Vibrational levels v = 0 to 3 of ¹²⁰Sn²H⁻

The ³Σ⁻ state of ¹²⁰Sn²H⁻, not rotating and with electron spin ignored, is modelled in cm⁻¹ on the whole line by

H = −19.15 d²/dx² + V, V = 15760y² + 200y³ + 1000y⁴ + 1000y⁵ + 300y⁶, y = 1 − e⁻ˣ < 1.

Here x = 1.5(r − 1.801) for a bond length r in Å, and the reduced mass 1.9808 u gives the kinetic coefficient K = 19.15. V was fitted to CCSD(T)/def2-TZVPPD energies from 1.49 to 2.50 Å (rms error 2 cm⁻¹ about its unrounded minimum) and made to keep a single well outside that range; the rounded numbers define H.

Enclose the eigenvalues E₀ < … < E₃. Could a single Morse curve have these 4 levels? All claims are about this model, not about experiment.

Bounds, including derived ones and any figure marked "at least", are rounded outwards (lower ones down, upper ones up). Unless stated otherwise, widths and differences come from the printed numbers.

A lower bound on E₃ from a trial function needs one on E₄ first. The Morse curve M = 15880(y + 0.002)² − 16 lies under V, since V − M ≈ 15.94 − 63.52y − 120y² + 200y³ + 1000y⁴ + 1000y⁵ + 300y⁶ is never negative for y ≤ 1 (Sturm's theorem). Its levels, 1105.115(v + ½) − 19.15(v + ½)² − 16, are lower bounds by the min–max principle: E₀ ≥ 531.7, E₁ ≥ 1598.5, E₂ ≥ 2627.0, E₃ ≥ 3617.3 and E₄ ≥ 4569.2.

As trial functions take φ_v = exp(−(28.45 − v)x − 28.9e⁻ˣ) L_v^(56.9 − 2v)(57.8e⁻ˣ), with L a Laguerre polynomial. They are the eigenfunctions of a Morse curve close to 15994(y + 0.00173)², and their mean energies ε and variances σ² are rational. Kato's inequalities, ε − σ²/(β − ε) ≤ E_v ≤ ε + σ²/(ε − α) for E_(v−1) ≤ α < ε < β ≤ E_(v+1), pass each level's best bound so far to its neighbour. Going down, the first step is 3641.6722 − 271.40/(4569.2 − 3641.6722) for E₃. Going up from E₀ ≤ 545.571, the first step is 1610.5725 + 90.80/1065.0015 for E₁.

v | ε | σ² | lower | upper
0 | 545.5701 | 47.15 | 545.525 | 545.571
1 | 1610.5725 | 90.80 | 1610.484 | 1610.658
2 | 2642.4399 | 102.8 | 2642.337 | 2642.540
3 | 3641.6722 | 271.40 | 3641.379 | 3641.944

Lehmann's method uses all functions at once: if (H − λ)(H − 4569.2) is negative on a j-dimensional space, at least j levels lie between λ and 4569.2, and as at most 4 lie below that, E_(4−j) > λ. Take exp(−(25.45 + k)x − 28.9e⁻ˣ) for k = 0, …, N − 1, which span φ₀ to φ₃ at N = 4. With Ritz values from above, the widths, in parts per million of the fundamental (1065 cm⁻¹), are as follows. The first row is the table above, and the others are taken before rounding. Only the first row's time includes optimizing the exponents.

functions | E₀ | E₁ | E₂ | E₃ | time
one each | 43 | 160 | 190 | 530 | 400 ms
N = 4 | 0.13 | 8.8 | 36 | 270 | 7 ms
N = 8 | <0.001 | <0.001 | 0.032 | 38 | 8 ms
N = 12 | <0.001 | <0.001 | <0.001 | 0.0025 | 10 ms

Combining the same 4 functions divides the width by 330 for E₀, and by 2.0 for E₃. To these digits no ε falls below its level, though only that of φ₀ is an upper bound in general. The best of these enclosures for ¹²⁰Sn²H⁻, rounded outwards, are:

v | E_v | E_v − 2E_(v−1) + E_(v−2)
0 | [545.5321, 545.5322] | –
1 | [1610.5719, 1610.5720] | –
2 | [2642.4381, 2642.4382] | [−33.1738, −33.1734]
3 | [3641.5125, 3641.5126] | [−32.7920, −32.7916]

A Morse spectrum has equal second differences, so these levels are not one. Extrapolating it from the lowest three gives 3E₂ − 3E₁ + E₀ for v = 3. That lies in [3641.1304, 3641.1311], and is too low by at least 0.38 cm⁻¹.

Gaps and ratios use the printed bounds unless stated. Intermediate decimals and uncertified values are each rounded from full precision.